H in a slab of width 8.5 and in an electric field of 0.008, m = 2: a lower bound from the local energy, built term by term

An electron moves at distance r from a nucleus of charge 1 fixed at the origin. An electric field of 0.008 is parallel to z. A hard wall confines it to −2.5 ≤ z ≤ 6. E is the lowest level with angular momentum 2 about the z axis. In atomic units
  H = −∇²/2 + V, with V = z/125 − 1/r.
A large variational calculation gives E ≈ 0.010690 (computed). The task is to prove a lower bound without a basis set.

The configurations are |z| ≤ r with −2.5 ≤ z ≤ 6. The lowest state is unique and has no nodes beyond those that its symmetry forces, so it is χ times a function of r and z, where χ = (x + iy)². As ∇²χ = 0, ∇²(χf) = χΔf, where Δf = ∇²f + 2∇χ·∇f/χ. Then
  |∇r|² = 1, |∇z|² = 1, ∇r·∇z = z/r, Δr = 6/r, Δz = 0.

The local energy of φ = χ exp(−S) is
  W = Hφ/φ = V + ΔS/2 − |∇S|²/2.
For any state ψ of this form, integration by parts gives ⟨ψ|H − W|ψ⟩ = ∫|∇ψ − ψ∇φ/φ|²/2 ≥ 0, so E ≥ inf W (Barta's inequality). Here S must be finite inside the region. It may have cusps, but no kink across a surface, which would add a delta function to W. W is concave in the coefficients of S, so optimizing them is a convex problem with one constraint for each configuration, and only a few constraints are active. Adding a multiple of f to S changes W at the rate Δf/2 − ∇S·∇f. It can raise the best bound by at most its coefficient times the sum of these rates, weighted by the active constraints' Lagrange multipliers. Limits are for ε → 0⁺. Where W diverges, the constraint is that its leading coefficient is not negative, and the rates are those of that coefficient. The rates use the printed coefficients. Multipliers and optimized values are only computed. The multipliers add up to 1, apart from those where W diverges, and negligible ones are left out. “Proved” means that W ≥ the bound, with its denominators cleared, was verified rigorously for all configurations by Bernstein subdivision. Proved bounds are rounded down, and the gaps and their percentages come from the bounds and E as printed.

Start with S = αr + βz + γ ln(2.5 + z) + δ ln(6 − z), for which
  W = (3α − 1)/r − α²/2 + z/125 − γ/(2(2.5 + z)²) − δ/(2(6 − z)²) − (β + γ/(2.5 + z) − δ/(6 − z))²/2 − αz(β + γ/(2.5 + z) − δ/(6 − z))/r.
With δ = −0.3, γ = −0.6, β = 0.07 and α = 0.355, E ≥ −0.027 is proved, which leaves a gap of 0.038 to the computed E.
At the optimum, the active constraints are:
  (1) r = 1/ε + 1, z = 1 (far away, at 90° to +z): W → −α²/2 − β²/2 − 2βγ/7 + βδ/5 − 2γ²/49 + 2γδ/35 − δ²/50 − 2γ/49 − δ/50 + 1/125, multiplier 0.63
  (2) r = 4.2, z = 4.2 (along +z): multiplier 0.24
  (3) r = 1.4, z = −1.4 (along −z): multiplier 0.13
Constraint (1) lies on r = 1/ε + z, where
  W → −α²/2 + z/125 − γ/(2(2.5 + z)²) − δ/(2(6 − z)²) − (β + γ/(2.5 + z) − δ/(6 − z))²/2.

Each new term comes from a scan of simple ones, with constants sized from the variational wave function. Every candidate in turn is added, with all the coefficients roughly optimized, and one is picked by how much of the gap it closes, with a penalty for a long Δf. The other candidates shown are sampled afterwards, favouring those that gain, but leaving out any that beat it or nearly tie. Pairs of the candidates shown are tried too, though some may be skipped. A pair is kept only if it looks clearly better than those tried that include the term picked and have no tiny coefficient. The search also tries dropping a term that it added earlier, or changing any constant in it. These tries are reported only when they are adopted.

Round 1. About 40 candidates are tried for a term ηf, including these:
  f = z²/(30 + r)², Δf = 2/(30 + r)² − 20z²/(r(30 + r)³) + 6z²/(30 + r)⁴.
  f = z²/(3 + r), Δf = 2/(3 + r) − 10z²/(r(3 + r)²) + 2z²/(3 + r)³.
  f = z², Δf = 2.
  f = z²/(3 + r)², Δf = 2/(3 + r)² − 20z²/(r(3 + r)³) + 6z²/(3 + r)⁴.
With all the coefficients optimized again:
  f | rates at (1), (2), (3) | weighted sum | best η | bound
  z²/(30 + r)² | 0, −0.0033, −0.0016 | −0.001 | −29 | −0.010
  z²/(3 + r) | 0, −0.63, −0.53 | −0.22 | −0.17 | −0.005
  z² | 1.1, −3.2, −1.2 | −0.23 | −0.027 | −0.020
  z²/(3 + r)² | 0, −0.11, −0.17 | −0.049 | −0.97 | −0.001
Keep z²/(3 + r)², so that S = αr + βz + γ ln(2.5 + z) + δ ln(6 − z) + ηz²/(3 + r)².
With η = −1, δ = −0.75, γ = −0.97, β = 0.083 and α = 0.353, E ≥ −0.0018 is proved, which leaves a gap of 0.012.
At the optimum, the active constraints are:
  (1) r = 1/ε + 1.4, z = 1.4 (far away, at 90° to +z): multiplier 0.643
  (2) r = 1.8, z = −0.0251 (at 91° to +z): multiplier 0.2
  (3) r = 9.9, z = 2.1 (at 78° to +z): multiplier 0.1
  (4) r = 5.1, z = 5.1 (along +z): multiplier 0.05
  (5) r = 2.2, z = −2.2 (along −z): multiplier 0.007
Constraint (4) lies on r = z, where
  W = (3α − 1)/z + z/125 + η/(3 + z)² − 10ηz/(3 + z)³ + 3ηz²/(3 + z)⁴ − γ/(2(2.5 + z)²) − δ/(2(6 − z)²) − (α + β + 2ηz/(3 + z)² − 2ηz²/(3 + z)³ + γ/(2.5 + z) − δ/(6 − z))²/2.

Round 2. About 40 candidates are tried for a term ζf, including these:
  f = 1/(3 + r − z), Δf = −6/(r(3 + r − z)²) + 4/(3 + r − z)³ − 4z/(r(3 + r − z)³).
  f = 1/(10 + r + z), Δf = −6/(r(10 + r + z)²) + 4/(10 + r + z)³ + 4z/(r(10 + r + z)³).
  f = r², Δf = 14. It makes ε²W → −2ζ² at r = 1/ε, z = 0, so ζ = 0.
  f = 1/(3 + r + z), Δf = −6/(r(3 + r + z)²) + 4/(3 + r + z)³ + 4z/(r(3 + r + z)³).
  f = z⁴/(3 + r), Δf = 12z²/(3 + r) − 14z⁴/(r(3 + r)²) + 2z⁴/(3 + r)³.
  f = z/(10 + r)², Δf = 6z/(10 + r)⁴ − 16z/(r(10 + r)³).
  f = z/(30 + r²), Δf = 8r²z/(30 + r²)³ − 18z/(30 + r²)².
With all the coefficients optimized again:
  f | rates at (1), (2), (3), (4), (5) | weighted sum | best ζ | bound
  1/(3 + r − z) | 0, −0.030, 0.00080, −0.065, 0.11 | −0.0084 | −0.39 | −0.0002
  1/(10 + r + z) | 0, −0.0096, 0.00059, 0.0044, −0.014 | −0.0017 | −1.3 | −0.0001
  1/(3 + r + z) | 0, −0.048, 0.0015, 0.011, −0.15 | −0.010 | −0.47 | 0.0001
  z⁴/(3 + r) | 0, 0.00078, 1.7, −53, −21 | −2.6 | −0.0022 | 0.0017
  z/(10 + r)² | 0, 0.0014, −0.00027, −0.0036, 0.018 | 0.00020 | 4.1 | −0.0010
  z/(30 + r²) | 0, 0.0058, −0.00073, −0.013, 0.084 | 0.0010 | 1.1 | −0.0007
Keep z⁴/(3 + r), so that S = αr + βz + γ ln(2.5 + z) + δ ln(6 − z) + ηz²/(3 + r)² + ζz⁴/(3 + r).
With ζ = −0.002, η = −0.9, δ = −0.97, γ = −0.94, β = 0.022 and α = 0.354, E ≥ 0.0013 is proved, which leaves a gap of 0.0094.
At the optimum, the active constraints are:
  (1) r = 8.8, z = 2.3 (at 75° to +z): multiplier 0.506
  (2) r = 1/ε + 1, z = 1 (far away, at 90° to +z): W → −α²/2 − β²/2 − 2βγ/7 + βδ/5 − 2γ²/49 + 2γδ/35 − δ²/50 − 2γ/49 − δ/50 + 1/125, multiplier 0.33
  (3) r = 2, z = −0.15 (at 94° to +z): multiplier 0.14
  (4) r = 2, z = −2 (along −z): multiplier 0.02
  (5) r = 5.68, z = 5.68 (along +z): multiplier 0.004
Constraint (4) lies on r = −z, where
  W = (1 − 3α)/z + z/125 + 6ζz²/(3 − z) + η/(3 − z)² + 7ζz³/(3 − z)² + 10ηz/(3 − z)³ + ζz⁴/(3 − z)³ + 3ηz²/(3 − z)⁴ − γ/(2(2.5 + z)²) − δ/(2(6 − z)²) − (α − β − 4ζz³/(3 − z) − 2ηz/(3 − z)² − ζz⁴/(3 − z)² − 2ηz²/(3 − z)³ − γ/(2.5 + z) + δ/(6 − z))²/2.

Round 3. About 40 candidates are tried for a term κf, including these:
  f = z²/(10 + r)², Δf = 2/(10 + r)² − 20z²/(r(10 + r)³) + 6z²/(10 + r)⁴.
  f = ln(3 + r + z), Δf = 6/(r(3 + r + z)) − 2/(3 + r + z)² − 2z/(r(3 + r + z)²).
  f = z²/(30 + r)².
  f = z².
  f = ln(10 + z²), Δf = 2/(10 + z²) − 4z²/(10 + z²)².
  f = 1/(30 + r + z), Δf = −6/(r(30 + r + z)²) + 4/(30 + r + z)³ + 4z/(r(30 + r + z)³).
  f = 1/(3 + r + z).
With all the coefficients optimized again:
  f | rates at (1), (2), (3), (4), (5) | weighted sum | best κ | bound
  z²/(10 + r)² | 0.00077, 0, 0.0064, −0.050, −0.10 | −0.00011 | no gain (meaning under about 1% of what is left to gain)
  ln(3 + r + z) | −0.019, 0, 0.24, 0.5, −0.41 | 0.032 | 0.21 | 0.0026
  z²/(30 + r)² | 0.000194, 0, 0.000905, −0.00692, −0.0237 | −0.0000083 | no gain
  z² | 0.34, 1.1, 0.93, −7.0, −34 | 0.39 | 0.0062 | 0.0031
  ln(10 + z²) | −0.023, 0.084, 0.092, −0.54, −0.85 | 0.015 | 0.071 | 0.0024
  1/(30 + r + z) | 0.00014, 0, −0.0013, −0.0017, 0.0034 | −0.00013 | −8.2 | 0.0022
  1/(3 + r + z) | 0.0018, 0, −0.042, −0.17, 0.029 | −0.0083 | −1.3 | 0.0041
Keep 1/(3 + r + z), so that S = αr + βz + γ ln(2.5 + z) + δ ln(6 − z) + ηz²/(3 + r)² + ζz⁴/(3 + r) + κ/(3 + r + z).
With κ = −1.3, ζ = −0.0023, η = −0.5, δ = −0.99, γ = −0.939, β = −0.016 and α = 0.339, E ≥ 0.0039 is proved, which leaves a gap of 0.0068.
At the optimum, the active constraints are:
  (1) r = 6.6, z = 2.2 (at 71° to +z): multiplier 0.507
  (2) r = 8.4, z = 0.5 (at 87° to +z): multiplier 0.4
  (3) r = 1/ε + 0.5, z = 0.5 (far away, at 90° to +z): W → −α²/2 − β²/2 − βγ/3 + 2βδ/11 − γ²/18 + 2γδ/33 − 2δ²/121 − γ/18 − 2δ/121 + 1/250, multiplier 0.08
  (4) r = 2.2, z = −2.2 (along −z): multiplier 0.007
  (5) r = 5.62, z = 5.62 (along +z): multiplier 0.006

Round 4. About 35 candidates are tried for a term νf, including these:
  f = z².
  f = ln(10 + z²).
  f = z³, Δf = 6z.
  f = ln(20 + r − z), Δf = 6/(r(20 + r − z)) − 2/(20 + r − z)² + 2z/(r(20 + r − z)²).
  f = 1/(3 + r − z).
With all the coefficients optimized again:
  f | rates at (1), (2), (3), (4), (5) | weighted sum | best ν | bound
  z² | 0.39, 1.1, 1.1, −14, −29 | 0.45 | 0.0057 | 0.0055
  ln(10 + z²) | −0.018, 0.10, 0.11, −0.96, −0.73 | 0.029 | 0.042 | 0.0047
  z³ | 4.6, 1.6, 1.6, 41, −230 | 2.0 | 0.00090 | 0.0051
  ln(20 + r − z) | 0.0084, −0.0050, 0, −0.22, 0.027 | 0.00088 | no gain
  1/(3 + r − z) | −0.00094, 0.0023, 0, 0.11, −0.059 | 0.00086 | 0.29 | 0.0042
Keep z², so that S = αr + βz + γ ln(2.5 + z) + δ ln(6 − z) + ηz²/(3 + r)² + ζz⁴/(3 + r) + κ/(3 + r + z) + νz².
With ν = 0.006, κ = −1, ζ = −0.002, η = −1, δ = −0.93, γ = −0.95, β = −0.004 and α = 0.351, E ≥ 0.0053 is proved, which leaves a gap of 0.0054.

In all, S = 0.351r − 0.004z − 0.95 ln(2.5 + z) − 0.93 ln(6 − z) − z²/(3 + r)² − 0.002z⁴/(3 + r) − 1/(3 + r + z) + 0.006z²
gives E ≥ 0.0053. The gap is 14% of the first one. Optimized, all the terms give 0.0055, and leaving out one that was added earlier would give:
  without z²/(3 + r)²: −0.0025
  without z⁴/(3 + r): 0.0032
  without 1/(3 + r + z): 0.0031